Ising model on the NbO net, with J₁, J₂, J₃, J₄ and h

The infinite NbO net consists of the integer points (x, y, z) with one or two odd coordinates, with metric R² = x² + y² + z². Each site has a spin σ = ±1, and H = Σ J σᵢσⱼ − Σ h σᵢ, counting each pair once, with couplings labelled by symmetry class.

class | R² | example | pairs per site
1 | 1 | (1,0,0) to (1,1,0) | 2
2 | 2 | (1,0,0) to (0,1,0) | 4
3 | 3 | (1,1,0) to (0,0,1) | 4
4 | 4 | (0,1,0) to (2,1,0), a site at its midpoint | 2

Bound the ground-state energy per site, E₀, for (J₁, J₂, J₃, J₄, h) = (3, −2, −1, 2, 3), (4, 3, 1, 1, 3) and (5, 4, 1, 2, 43).

With spatial averages M = ⟨σ⟩ and C = ⟨σᵢσⱼ⟩, the energy per site is E = 2J₁C₁ + 4J₂C₂ + 4J₃C₃ + 2J₄C₄ − hM. An inequality that holds in every state of a small cluster can be averaged over all the cluster's symmetry images. That makes it a linear constraint on these moments in any configuration, periodic or not. Below, a, b, c, … are the values on a cluster's sites, in order, and brackets give the classes of their pairs. Each step adds a constraint that the last optimum violates, and minimizes E again. The steps were picked from a wider search, with the final certificate known.

For (3, −2, −1, 2, 3), E = −3M + 6C₁ − 8C₂ − 4C₃ + 4C₄. Term by term, E ≥ −25 at the moments (M, C₁, C₂, C₃, C₄) = (1, −1, 1, 1, −1).
On the pair a (0,1,0), b (2,1,0) [in class 4], L₁ = ⟨(1−a)(1−b)⟩ = 1 − 2M + C₄ ≥ 0. It was −2 at the last optimum; now linear programming gives E ≥ −22 at (0, −1, 1, 1, −1).
On the right triangle a (1,0,0), b (1,1,0), c (0,0,1) [ab in class 1; ac in 2; bc in 3], ⟨(a+b−c)²⟩ = 3 + 2C₁ − 2C₂ − 2C₃ ≥ 1, as the sum is odd, so L₂ = 1 + C₁ − C₂ − C₃ ≥ 0. It was −2; now E ≥ −14 at (0, −1, 1, −1, −1).
On (1,0,0), (0,1,0), (2,1,0) [ab, ac in 2; bc in 4], (b+c−a)² ≥ 1 gives L₃ = 1 − 2C₂ + C₄ ≥ 0. It was −2; now E ≥ −10 at (0, −1, 0, 0, −1).
On (0,1,0), (1,1,0), (2,1,0) [ab, bc in 1; ac in 4], (a+b+c)² ≥ 1 gives L₄ = 1 + 2C₁ + C₄ ≥ 0. It was −2; now E ≥ −9 at (1, −1, 1, −1, 1).
On (1,0,0), (1,1,0) [in class 1], L₅ = ⟨(1−a)(1−b)⟩ = 1 − 2M + C₁ ≥ 0. It was −2; now E ≥ −25/3 at (1/3, −1/3, 1/3, 1/3, −1/3).
On a (1,−1,0), b (1,0,0), c (1,1,0), d (0,0,1) [ab, bc in 1; bd in 2; ad, cd in 3; ac in 4], ⟨(a+b+c−d−1)²⟩ = 5 − 4M + 4C₁ − 2C₂ − 4C₃ + 2C₄ ≥ 1, so L₆ = 2 − 2M + 2C₁ − C₂ − 2C₃ + C₄ ≥ 0. It was −2/3; now E ≥ −31/4 at (1/4, −1/2, 1/2, 0, 0).
On a (1,0,0), b (0,1,0), c (1,1,0), d (2,1,0), e (1,0,1) [ac, ae, bc, cd in 1; ab, ad, ce in 2; be, de in 3; bd in 4], ⟨(b+c+d−a−e)²⟩ = 5 + 4C₁ − 6C₂ − 4C₃ + 2C₄ ≥ 1, so L₇ = 2 + 2C₁ − 3C₂ − 2C₃ + C₄ ≥ 0. It was −1/2; now E ≥ −7 at (1/3, −1/3, 1/3, 0, −1/3).
The certificate is E + 7 = (3/2)L₃ + (1/2)L₄ + L₅ + (1/2)L₆ + (3/2)L₇, in which no term is negative. From above, a search of periodic cells suggests σ = −1 only where x + y + z ≡ 0 mod 3 (9-site cell). Per cell 12 of 18, 12 of 36, 18 of 36 and 12 of 18 pairs are antiparallel, which matches the optimum, so E₀ = −7.
Relative to the ordering energy (a uniformly random configuration’s energy minus this one’s), 7, the gap went 257%, 214%, 100%, 43%, 29%, 19%, 11%, 0, and dropping one constraint reopens it to 19% (L₃), 14% (L₄), 29% (L₅) or 11% (L₇). Dropping just L₆ costs nothing. For general couplings the multipliers are (6J₃ + 8J₄ + h − 4J₁ − 4J₂)/6 on L₃, (4J₁ + 4J₂ + 6J₃ + 4J₄ − h)/6 on L₄, (2J₁ − 4J₂ + 6J₃ − 4J₄ + h)/3 on L₅, (8J₂ + 8J₄ + h − 4J₁ − 12J₃)/6 on L₆ and (4J₁ − 8J₂ − 8J₄ − h)/6 on L₇. Varying J₃ alone, the proof holds for −3/2 ≤ J₃ ≤ −3/4. Below −3/2 the structure is beaten by σ = +1 everywhere, with moments (1, 1, 1, 1, 1). Above −3/4 it is beaten by σ = −1 only where x + y + z ≡ 0 mod 2 (6-site cell), with moments (0, −1, 1, −1, 1).

For (4, 3, 1, 1, 3), E = −3M + 8C₁ + 12C₂ + 4C₃ + 2C₄. With L₁ to L₇, E ≥ −22 at (0, −1, −1, −1, 1).
On (1,0,0), (0,1,0), (0,0,1) [all pairs in class 2], (a+b+c)² ≥ 1 gives L₈ = 1 + 3C₂ ≥ 0. It was −2; now E ≥ −14 at (0, −1, −1/3, −1, 1).
On a (1,0,0), b (0,1,0), c (1,1,0), d (0,0,1), e (1,0,1) [ac, ae, bc, de in 1; ab, ad, bd, ce in 2; be, cd in 3], ⟨(a+b+c+d+e)²⟩ = 5 + 8C₁ + 8C₂ + 4C₃ ≥ 1, so L₉ = 1 + 2C₁ + 2C₂ + C₃ ≥ 0. It was −8/3; now E ≥ −22/3 at (0, 0, −1/3, −1/3, −1).
On the centred square a (1,0,0), b (0,1,0), c (1,1,0), d (2,1,0), e (1,2,0) [ac, bc, cd, ce in 1; ab, ad, be, de in 2; ae, bd in 4], ⟨(a+b+c+d+e)²⟩ = 5 + 8C₁ + 8C₂ + 4C₄ ≥ 1, so L₁₀ = 1 + 2C₁ + 2C₂ + C₄ ≥ 0. It was −2/3, but (0, 1/3, −1/3, −1, −1) still reaches −22/3.
On a (0,0,−1), b (1,0,−1), c (0,−1,0), d (1,−1,0), e (−1,0,0), f (1,0,0), g (0,1,0), k (1,1,0), l (0,0,1), m (1,0,1), add these lines, whose means follow the arrows:
  4(bf + df + fk + fm) + 2(ab + cd + gk + lm) → 24C₁
  6(bd + bk + dm + km) + 2(af + cf + fg + fl) + ac + ag + cl + gl → 36C₂
  2(ad + ak + bc + bg + cm + dl + gm + kl) → 16C₃
  6(bm + dk) → 12C₄
  2(am + bl + ck + dg) − 2(be + de + ek + em) → 0, in a further class 5, with R² = 5
Over 2¹⁰ states the least sum is −16, so L₁₁ = 4 + 6C₁ + 9C₂ + 4C₃ + 3C₄ ≥ 0. It was −4; now E ≥ −20/3 at (2/3, 1/3, −1/3, −1, 1/3).
On (1,1,0), (0,0,1) [in class 3], L₁₂ = ⟨(1−a)(1−b)⟩ = 1 − 2M + C₃ ≥ 0. It was −4/3; now E ≥ −178/27 at (4/9, −1/9, −1/3, −1/9, 1/27).
On the octahedron a (1,0,0), b (0,1,0), c (1,1,0), d (0,0,1), e (1,0,1), f (0,1,1) [ac, ae, bc, bf, de, df in 1; ab, ad, bd, ce, cf, ef in 2; af, be, cd in 3], ⟨(a+b+c+d+e+f−1)²⟩ = 7 − 12M + 12C₁ + 12C₂ + 6C₃ ≥ 1, so L₁₃ = 1 − 2M + 2C₁ + 2C₂ + C₃ ≥ 0. It was −8/9; now E ≥ −16/3 at (0, −1/6, −1/3, 0, 0).
The certificate is E + 16/3 = (5/6)L₈ + (1/2)L₉ + (1/2)L₁₀ + (1/2)L₁₁ + (3/2)L₁₃. Take σ = −1 only at (0,1,0), (1,1,0), (0,3,0), (0,0,1), (1,2,1), (0,3,1), (1,0,2), (1,1,2), (1,2,2), (1,0,3), (0,2,3), (0,3,3), with periods (2,0,0), (0,4,0), (0,0,4) (24-site cell). Per cell 28 of 48, 64 of 96, 48 of 96 and 24 of 48 pairs are antiparallel, which matches the optimum, so E₀ = −16/3.
Relative to the ordering energy, 16/3, the gap went 313%, 163%, 38%, 38%, 25%, 24%, 0, and dropping one constraint reopens it to 31% (L₈), 9.4% (L₉), 6.3% (L₁₀), 38% (L₁₁) or 24% (L₁₃). The simpler choice of σ = −1 only at (0,1,0), (0,0,1), (1,0,1), (1,0,2), (0,0,3), (0,1,3), with periods (2,0,0), (0,2,0), (0,0,4) (12-site cell) has moments (0, 0, −1/3, −1/3, 1/3), so the certificate's nonzero terms are L₁₀ = 2/3 and L₁₁ = 2/3, and it lies (1/2)·(2/3) + (1/2)·(2/3) = 2/3 above the lower bound.

For (5, 4, 1, 2, 43), E = −43M + 10C₁ + 16C₂ + 4C₃ + 4C₄. With L₁ to L₁₃, E ≥ −91/3 at (1, 1, −1/3, 1, 1).
On (1,0,0), (0,1,0) [in class 2], L₁₄ = ⟨(1−a)(1−b)⟩ = 1 − 2M + C₂ ≥ 0. It was −4/3; now E ≥ −43/2 at (1/2, 0, 0, 0, 0).
On the sites of L₁₀, ⟨(a+b+c+d+e−2)²⟩ = 9 − 20M + 8C₁ + 8C₂ + 4C₄ ≥ 1, so L₁₅ = 2 − 5M + 2C₁ + 2C₂ + C₄ ≥ 0. It was −1/2; now E ≥ −39/2 at (1/2, 0, 0, 0, 1/2).
On the sites of L₁₃, ⟨(a+b+c+d+e+f−3)²⟩ = 15 − 36M + 12C₁ + 12C₂ + 6C₃ ≥ 1, so L₁₆ = 7 − 18M + 6C₁ + 6C₂ + 3C₃ ≥ 0. It was −2; now E ≥ −19 at (1/3, 1/3, −1/3, −1/3, −1/3).
On a cluster of 18 sites, optimized weights (not listed), checked on all 2¹⁸ states, give L₁₇ = 43 − 104M + 20C₁ + 45C₂ + 16C₃ + 16C₄ ≥ 0. It was −32/3; now E ≥ −383/21 at (11/21, 5/21, 1/21, 5/21, 1/21).
On a (1,0,0), b (0,1,0), c (1,1,0), d (2,1,0), e (1,2,0), f (0,0,1), g (1,0,1), k (2,0,1), l (0,1,1), m (2,1,1), o (0,2,1), p (1,2,1), r (2,2,1), s (1,0,2), t (0,1,2), u (1,1,2), v (2,1,2), w (1,2,2), add:
  −12(a + b + d + e + f + k + o + r + s + t + v + w) − 14(c + g + l + m + p + u) → −228M
  2(ac + ag + bc + bl + cd + ce + dm + ep + fg + fl + gk + gs + km + lo + lt + mr + mv + op + pr + pw + su + tu + uv + uw) → 48C₁
  2(ab + ad + af + ak + be + bf + bo + cg + cl + cm + cp + de + dk + dr + eo + er + fs + ft + gl + gm + gu + ks + kv + lp + lu + mp + mu + ot + ow + pu + rv + rw + st + sv + tw + vw) → 72C₂
  al + am + bg + bp + cf + ck + co + cr + dg + dp + el + em + fu + gt + gv + ku + ls + lw + ms + mw + ou + pt + pv + ru → 24C₃
  ae + as + bd + bt + dv + ew + fk + fo + kr + or + sw + tv → 12C₄
Over 2¹⁸ states the least sum is −96, so L₁₈ = 8 − 19M + 4C₁ + 6C₂ + 2C₃ + C₄ ≥ 0. It was −4/21; now E ≥ −2111/117 at (55/117, 23/117, −7/117, 25/117, 1/13).
The certificate is E + 2111/117 = (133/78)L₁₄ + (20/13)L₁₅ + (20/117)L₁₆ + (7/78)L₁₇ + (40/39)L₁₈. Take σ = −1 only at (1,1,0), (1,2,0), (3,2,0), (0,0,1), (3,0,1), (3,2,1), (1,1,2), (2,1,2), (2,3,2), (0,0,3), (0,3,3), (2,3,3), with periods (4,0,0), (0,4,0), (0,0,4) (48-site cell). Per cell 36 of 96, 96 of 192, 72 of 192 and 48 of 96 pairs are antiparallel, and the moments are (1/2, 1/4, 0, 1/4, 0), so −2111/117 ≤ E₀ ≤ −18. The gap, (20/117)·(1/4) = 5/117, comes from L₁₆ = 1/4. The search did not close it.
Relative to the ordering energy, 18, the gap went 69%, 19%, 8.3%, 5.6%, 1.3%, 0.24%, and dropping one constraint widens it to 3.0% (L₁₄), 4.9% (L₁₅), 0.88% (L₁₆), 5.6% (L₁₇) or 1.3% (L₁₈). The simpler choice of σ = −1 only at (0,1,0), (1,0,1), (1,0,2), (0,1,3), with periods (2,0,0), (0,2,0), (0,0,4) (12-site cell) has moments (1/3, 0, −1/3, 1/3, 1/3), so the certificate's nonzero terms are L₁₇ = 4 and L₁₈ = 2/3, and it lies (7/78)·4 + (40/39)·(2/3) = 122/117 above the lower bound.

The searches whose results were kept took 5 s.